Laser alignment of singlet GeCl₂ at 5 GW/cm²

Treat singlet GeCl₂ as a rigid rotor with polarizabilities 11.79, 9.24 and 6.86 Å³ along its principal axes of inertia a, b and c (B3LYP/def2-TZVPPD), in a linearly polarized, nonresonant laser. With no angular momentum about the polarization, a state is a function of the polarization's direction n = (x, y, z) in that frame. In GHz, with L = −i n×∇ on the unit sphere, rounded rotational constants, a coupling of 0.3163 per Å³·GW/cm² and an isotropic shift dropped,

H = 7.12 L_x² + 2.5 L_y² + 1.85 L_z² − 7.8x² − 3.76y².

Ignoring nuclear spin, bound the ground level E, the distance δ to the lowest level that is odd under n → −n, and the alignment ⟨x²⟩. All claims are about this model, not about experiment.

Bounds, including derived ones, are rounded outwards (lower ones down, upper ones up). Percentages come from the printed numbers.

Write X = x², Y = y² and Z = z², so that X + Y + Z = 1. Since ‖(iL_x − w·yz)ψ‖² ≥ 0, L_x² ≥ w(Z − Y) − w²YZ for any real w, and cyclically for the other axes. The choices w = (−0.1605, 0.975, −0.819) give

7.12 L_x² ≥ −1.14276(Z − Y) − 0.18341298YZ,
2.5 L_y² ≥ 2.4375(X − Z) − 2.3765625ZX,
1.85 L_z² ≥ −1.51515(Y − X) − 1.24090785XY,

so H ≥ U ≈ −3.8474X − 4.1324Y − 3.5803Z − 0.1834YZ − 2.3766ZX − 1.2409XY. A quadratic on a triangle is lowest at a corner, or at a stationary point of an edge or of the inside. The corners give −3.8474, −4.1324 and −3.5803, and the stationary points −4.3154 at (0.556, 0, 0.444) and −4.3165 at (0.385, 0.615, 0). Hence E ≥ −4.317, where the potential alone gives −7.8.

The table shows what each square is worth, with the other w's optimized again. If the w's add to zero, U is the local energy of the exponential of a quadratic form, as in Barta's method. Slack is the distance to the best upper bound below, −4.12517075, relative to the zero-point energy 3.67.

choice | bound | slack
all three free | −4.317 | 5.2%
sum zero: (−0.1596, 0.97, −0.8104) | −4.318 | 5.3%
without 7.12 L_x² | −4.492 | 10%
without 2.5 L_y² | −4.975 | 23%
without 1.85 L_z² | −4.770 | 18%

Here the third free parameter gains almost nothing over Barta's form.

From above, a constant has energy −11.56/3, so E ≤ −3.853, too high by 7.4% of the zero-point energy. To converge, keep the spherical harmonics of one parity up to degree J (Ritz's upper bound), and among the rest replace the potential by −7.8. That lowers H and leaves only degree J + 2 coupled, while higher degrees lie above 1.85(J + 4)(J + 5) − 7.8.

J (even, odd) | E | odd level | δ | time
0, 1 | [−4.21, −3.85] | [−1.22, −1.08] | [2.63, 3.13] | 10 ms
2, 3 | [−4.1253, −4.1240] | [−1.19360, −1.19339] | [2.9304, 2.9320] | 10 ms
4, 5 | [−4.12517150, −4.12517075] | [−1.193585101, −1.193585037] | [2.93158, 2.93159] | 10 ms

This passes the three squares at J = 0. Without the laser δ would be 4.35, so it is now 0.67 of that. E is concave in the coefficient 7.8 of −x², with slope −⟨x²⟩. It is at least −4.09158 at 7.72 and −4.15887 at 7.88, and at most −4.12517 midway. So (−4.09158 + 4.12517)/0.08 ≤ ⟨x²⟩ ≤ (−4.12517 + 4.15887)/0.08, and the a axis of singlet GeCl₂ has 0.4198 ≤ ⟨x²⟩ ≤ 0.4213. The last Ritz state has means (0.421, 0.299, 0.28) for (X, Y, Z), uncertified.

Gaps and ratios use the printed bounds unless stated. Intermediate decimals and uncertified values are each rounded from full precision.